Completing the square for H₉⁸⁺ as a centred tetrahedron with a larger concentric tetrahedron

Nucleus 1 (charge 1) is at the origin; nuclei 2–5 (charge 1) are 0.64 from the origin along (1,1,1), (1,−1,−1), (−1,1,−1) and (−1,−1,1); nuclei 6–9 (charge 1) are 1.28 from the origin along (1,1,1), (1,−1,−1), (−1,1,−1) and (−1,−1,1). They are held fixed. An electron in ℝ³, at distances r₁, …, r₉ from them, has H = −½Δ − 1/r₁ − … − 1/r₉ in atomic units. We bound its ground energy E from below by an inequality that holds point by point.

Bounds are rounded outwards (lower ones down, upper ones up). Gaps, and the percentages of them closed, come from the printed numbers.

For any real vector field F, ‖∇ψ + Fψ‖² ≥ 0 shows that E is at least the infimum of W = V + ½div F − ½|F|², V being H's potential. With unit vectors uᵢ pointing away from the nuclei, div uᵢ = 2/rᵢ. So F = u₁ + u₂ + u₃ + u₄ + u₅ + u₆ + u₇ + u₈ + u₉ cancels V exactly, but reaches |F| = 9 far away and proves only E ≥ −40.5.

The point group Td makes the sites within {2–5} and {6–9} equivalent. The distances are
site | to 1 | to 2–5 | to 6–9
1 | – | 0.64 (×4) | 1.28 (×4)
2 | 0.64 | 1.05 (×3) | 0.64, 1.61 (×3)
6 | 1.28 | 0.64, 1.61 (×3) | 2.09 (×3)

Keep those cusps but let F = Σ fᵢuᵢ weaken with tᵢ = rᵢ/(rᵢ + 1). Then V + ½div F = Σ [(fᵢ − Zᵢ)/rᵢ + ½uᵢ·∇fᵢ], Zᵢ being the charges. Tuning the coefficients, and then searching among round ones nearby, gives
f₁ = 1 − t₁ + 2.5t₁(t₂+t₃+t₄+t₅) + 0.5t₁(t₆+t₇+t₈+t₉),
f₂ = 1 − 3t₂ + 1.5t₂t₁ + t₂(t₃+t₄+t₅),
f₆ = 1 − 1.5t₆ − 3t₆² + 0.5t₆t₁ − 1.5t₆t₂ − t₆(t₃+t₄+t₅) + t₆(t₇+t₈+t₉),
and the others by symmetry. Far away every t is 1, so Σ fᵢ = 12 + 4×2.5 + 4×(−4.5) = 4 and W = −8. At some nearer points, in floating point, with W from the two rounded columns before it:
point | all tᵢ | all fᵢ | V + ½div F | ½F² | W
midway 1–2 | 0.24 0.24 0.45 0.45 0.45 0.49 0.59 0.59 0.59 | 1.99 0.69 0.33 0.33 0.33 −0.37 −0.92 −0.92 −0.92 | −7.956 | 0.376 | −8.332
midway 2–6 | 0.49 0.24 0.57 0.57 0.57 0.24 0.65 0.65 0.65 | 3.43 0.86 0.50 0.50 0.50 0.49 −1.52 −1.52 −1.52 | −5.732 | 1.425 | −7.157
midway 2–3 | 0.27 0.34 0.34 0.48 0.48 0.53 0.53 0.60 0.60 | 2.14 0.55 0.55 0.32 0.32 −0.59 −0.59 −1.05 −1.05 | −7.436 | 1.159 | −8.595
midway 2–7 | 0.38 0.45 0.24 0.52 0.52 0.57 0.45 0.63 0.63 | 2.70 0.49 0.77 0.36 0.36 −0.86 −0.20 −1.22 −1.22 | −6.661 | 1.809 | −8.470
midway 6–7 | 0.42 0.39 0.39 0.55 0.55 0.51 0.51 0.64 0.64 | 3.07 0.66 0.66 0.43 0.43 −0.58 −0.58 −1.39 −1.39 | −5.862 | 2.734 | −8.596
At a nucleus W stays finite, but can depend on the direction of approach: −8.61 at 1, −8.32 ± 0.21 at 2 and −7.24 ± 1.01 at 6. The lowest value that a search finds is −8.805, at the distances 0.70, 0.78, 0.78, 1.3, 0.78, 1.2, 1.2, 2.0, 1.2 from the nuclei. Points prove nothing between them, so interval arithmetic covers space, up to symmetry, with about 60000 boxes, and proves W ≥ −8.81 in all of them and beyond. Hence E ≥ −8.81.

W is concave in the coefficients, so tuning them is a convex problem. The proved floors below come from unrounded coefficients, tuned with a penalty on their size and a margin far away to spare boxes; the last column is the optimum without those, on sample points and uncertified. If ten million boxes give no proof, the penalty is raised, and the table counts only the last try. Gaps are measured from the top of −8.5031 ≤ E ≤ −8.5018, which 20 Sturmian shells give in 5.6 s.
terms in fᵢ | coefficients | E ≥ | gap/(−E) | boxes | time | optimum
tᵢ | 3 | −10.2 | 20% | 5000 | 1.3 s | −10.2
up to tᵢ² | 6 | −9.13 | 7.4% | 40000 | 1.6 s | −9.10
up to tᵢ⁴ | 12 | −8.82 | 3.7% | 300000 | 1.4 s | −8.72
up to tᵢ², tᵢtⱼ | 16 | −8.576 | 0.87% | 3000000 | 58 s | −8.537
up to tᵢ³, tᵢtⱼ | 19 | −8.575 | 0.86% | 2000000 | 28 s | −8.518
up to tᵢ⁴, tᵢtⱼ, tᵢ²tⱼ, tᵢtⱼ² | 42 | −8.55 | 0.57% | 4000000 | 62 s | −8.504

From the optimum −9.10, two more powers of tᵢ close 64% of the gap, and the products tᵢtⱼ instead close 94%. Leaving out one product and its symmetric partners lowers the optimum −8.537 to −8.581 for t₁t₂ (0.64 apart), −8.563 for t₁t₆ (1.28 apart), −8.556 for t₂t₆ (0.64 apart), −8.556 for t₂t₇ (1.61 apart) and −8.549 for t₆t₇ (2.09 apart), but widens the fourth row's optimal gap by under a fifth for t₂t₃ (1.05 apart).